Rydberg blockade on a 10-site fragment of the simple cubic lattice, at detuning Δ = 3

Among 10 atoms, the blockaded pairs are 1–2, 1–3, 1–5, 2–4, 2–6, 3–4, 3–7, 4–8, 5–6, 5–7, 6–8, 7–8, 8–9, 8–10. No such pair may be doubly excited. In units of half the Rabi frequency, H = −Σ σˣᵢ − Δk on the allowed configurations, where k counts excited atoms and Δ = 3. Bound the lowest energy E₀.

Bounds, including those on Hψ/ψ, ⟨k⟩ and the cliques' levels, are rounded outwards (lower ones down, upper ones up). Widths come from the printed bounds.

Keeping the blockade only inside the cliques {1,3}, {2,4}, {5,7}, {6}, {8,9}, {10} enlarges the space, which can only lower the energy. Each clique is then a superatom whose drive grows as √size, with lowest level −(3 + √(9 + 4×2))/2 > −3.562 and −(3 + √(9 + 4×1))/2 > −3.303, so E₀ ≥ −4×3.562 − 2×3.303 = −20.854.

Off-diagonal elements are ≤ 0, so E₀ ≥ min Hψ/ψ for any ψ > 0 (Barta). The N(k) configurations with k excitations leave at most F(k) atoms free to be excited. Take ψ = 2ᵏ. Then Hψ/ψ (last column) is lowest for an excited set that leaves the most free:
k | N | such a set | its free atoms | F | −k/2 − 3k − 2F ≥
0 | 1 | {} | {1…10} | 10 | −20
1 | 10 | {9} | {1…7,10} | 8 | −19.5
2 | 31 | {9,10} | {1…7} | 7 | −21
3 | 39 | {4,9,10} | {1,5,6,7} | 4 | −18.5
4 | 24 | {1,4,6,7} | {9,10} | 2 | −18
5 | 7 | {1,4,6,7,9} | {10} | 1 | −19.5
6 | 1 | {1,4,6,7,9,10} | {} | 0 | −21
So this ψ gives E₀ ≥ −21.00. From above, ψ = 4.1ᵏ weights the rows by N×16.81ᵏ, mostly k = 4 (5.6%), k = 5 (27.6%) and k = 6 (66.2%). The unrounded weights give ⟨k⟩ ≥ 5.594, so E₀ ≤ −(3 + 2/4.1)⟨k⟩ ≤ −19.51.

Now let ψ be any function of k. Barta gives E₀ ≥ −19.86 if every ratio r(k) = ψ(k+1)/ψ(k) has F(k)r(k) ≤ 19.86 − 3k − k/r(k−1). Rounding each down:
  r(0) = 19.86/10 → 1.986
  r(1) = (19.86 − 3 − 1/1.986)/8 → 2.044
  r(2) = (19.86 − 6 − 2/2.044)/7 → 1.84
  r(3) = (19.86 − 9 − 3/1.84)/4 → 2.307
  r(4) = (19.86 − 12 − 4/2.307)/2 → 3.063
  r(5) = (19.86 − 15 − 5/3.063)/1 → 3.227
and finally 19.86 − 18 − 6/3.227 ≈ 0.00069 ≥ 0. This is a tridiagonal eigenproblem with squared off-diagonals (k+1)F(k) = 10, 16, 21, 16, 10, 6. Rayleigh's upper bound replaces F(k) by its mean (k+1)N(k+1)/N(k), giving 10, 2²×31/10 ≈ 12.4, 3²×39/31 ≈ 11.3, 4²×24/39 ≈ 9.85, 5²×7/24 ≈ 7.29, 6²×1/7 ≈ 5.14.

Or each excited atom brings its own factor:
atoms | neighbours | factor | true occupation ≈
9, 10 | 9: {8} | 3.18 | 0.92
1 | 1: {2,3,5} | 2.84 | 0.92
2, 3, 5 | 2: {1,4,6} | 0.68 | <0.0001
4, 6, 7 | 4: {2,3,8} | 2.84 | 0.92
8 | 8: {4,6,7,9,10} | 0.28 | <0.0001
Of the 113 configurations, none is worse than the first of these three:
  {2,3,5} excited, {8,9,10} free: −9 − 3/0.68 − 0.28 − 2×3.18 ≥ −20.052
  {2,3,5,9,10} excited, none free: −15 − 3/0.68 − 2/3.18 ≥ −20.041
  none excited, all free: −4×2.84 − 3×0.68 − 0.28 − 2×3.18 ≥ −20.040
So E₀ ≥ −20.052, against −21.00 with one factor.

Barta's and Rayleigh's bounds, each optimized separately, with parameters counted after symmetry and widths relative to the 1.816918 that driving provably gains below −18:
  ψ(k), from the two tridiagonal eigenvalues (6 parameters): [−19.8594, −19.5158], 19%
  a factor per excited atom (5 parameters): [−20.0373, −19.8169], 12%
  × a function of k (10 parameters): [−19.8257, −19.8169], 0.48%
  × a factor per free atom (14 parameters): [−19.81753, −19.81691], 0.034%
  × second-neighbour pair factors (20 parameters): [−19.816947, −19.816918], 0.0016%
  eigenvector (all 113 configurations): [−19.816919, −19.816918]

Eigenvectors also give E₀ ≥ −18.4516 at Δ = 2.75 and −21.1985 at 3.25. By concavity in Δ, the ground state's ⟨k⟩ lies between 4(19.816918 − 18.4516) = 5.461272 and 4(21.1985 − 19.816918) = 5.526328. So a measurement finds the one maximum independent set with probability ≥ ⟨k⟩ − 5 ≥ 0.461272 (numerically 0.59).